Seven quantum particles joined as a network of 8 bonds: bounds from springs

Seven distinguishable particles of mass 1 move in the two-dimensional continuum at zero total momentum. They are bonded along 12, 13, 15, 16, 23, 34, 56, 67, and H = Σpᵢ²/2mᵢ + Σ_bonds v(r), with ħ = 1. Bound the ground-state energy E for v = ln r and v = r.

Bounds are rounded outwards (lower ones down, upper ones up), and the constants in their formulas in the safe direction. Percentages come from the printed numbers.

If the kinetic energy is at least Σap², with each p conjugate to its bond, then E is at least the sum of the lowest levels e(a) of ap² + v. The naive split divides each particle's 1/2m equally among its bonds. Any springs kr²/2 on the bonds give a split that wastes nothing: if their ground state has ⟨r²⟩ = D on a bond, then a = kD²/2 and p = Σₗ⟨rₗ·r⟩pₗ/⟨r²⟩ (optimized Hall–Post). In the tables D, a and e are rounded down in turn, and sums count each bond of a row. For k = 1 the normal modes' z = ω² solve (z³ − 6z² + 9z − 3)(z³ − 10z² + 29z − 21) = 0, and are 0.468, 1.09, 1.65, 3.71, 3.88, 5.20, so Σω = ΣD ≈ 9.189.
bonds | naive a | D | a
12, 15 | 1/8 + 1/4 = 3/8 | 1.09412 | 0.59854
13, 16 | 1/8 + 1/6 = 7/24 | 1.05269 | 0.55407
23, 56 | 1/4 + 1/6 = 5/12 | 1.12149 | 0.62886
34, 67 | 1/6 + 1/2 = 2/3 | 1.32633 | 0.87957

For v = ln r, scaling gives e(a) ≥ 0.526508 + (ln a)/2. The best springs obey k ∝ 1/D, solved by iteration (0.07 s) and rounded.
bond | naive e | e at k = 1 | tuned k | D | a | e
12 (×2) | 0.0360 | 0.26987 | 0.96 | 1.11768 | 0.59962 | 0.27077
13 (×2) | −0.0896 | 0.23127 | 1 | 1.07203 | 0.57462 | 0.24948
23 (×2) | 0.0887 | 0.29458 | 0.92 | 1.16324 | 0.62243 | 0.28944
34 (×2) | 0.3237 | 0.46234 | 0.67 | 1.60055 | 0.85818 | 0.45003
Summing over bonds gives E ≥ 0.7176 (naive), 2.51612 (k = 1) and 2.51944 (tuned k). Parabolas α + 0.87 kr²/2 that touch v lie above it, so envelope theory gives Σα + Σω ≤ −2.9182 + 8.5752 × √0.87, and E ≤ 5.0803. A Gaussian with variances sD has ⟨H⟩ ≤ 2.1438/s + 4 ln s + 1.2662, so E ≤ 2.7714 at s = 0.536. Write it as exp(−ρ²/4s). Any function of this hyperradius ρ sees at most −0.71460∇² + 8 ln ρ − 8.3308 in 12 dimensions, the operator that reproduces those terms, so E ≤ 2.7171.
Thus 2.51944 ≤ E ≤ 2.7171. Relative to ⟨T⟩ = 4, the three splits fall short by 50%, 5.0% and 4.9%, and the envelope misses by 59%. Tuning the springs closes 2% of the gap left at k = 1.

For v = r, scaling gives e(a) ≥ 1.73721 a^(1/3). The best springs obey k ∝ 1/√D, solved by iteration (0.06 s) and rounded.
bond | naive e | e at k = 1 | tuned k | D | a | e
12 (×2) | 1.252 | 1.46403 | 0.98 | 1.10561 | 0.59896 | 1.46437
13 (×2) | 1.152 | 1.42683 | 1 | 1.06130 | 0.56317 | 1.43460
23 (×2) | 1.297 | 1.48834 | 0.96 | 1.14111 | 0.62502 | 1.48530
34 (×2) | 1.517 | 1.66446 | 0.86 | 1.42398 | 0.87191 | 1.65962
Summing over bonds gives E ≥ 10.436 (naive), 12.08732 (k = 1) and 12.08778 (tuned k). Parabolas α + 0.964 kr²/2 that touch v lie above it, so envelope theory gives Σα + Σω ≤ 4.383 + 8.930 × √0.964, and E ≤ 13.151. A Gaussian with variances sD has ⟨H⟩ ≤ 2.2325/s + 10.887 √s, so E ≤ 12.134 at s = 0.552. Functions of its hyperradius see at most −0.74417∇² + 3.2089 ρ in 12 dimensions, so E ≤ 12.123.
Thus 12.08778 ≤ E ≤ 12.123. Relative to the best upper bound, the three splits fall short by 14%, 0.29% and 0.29%, and the envelope misses by 8.5%. Tuning the springs closes 1% of the gap left at k = 1.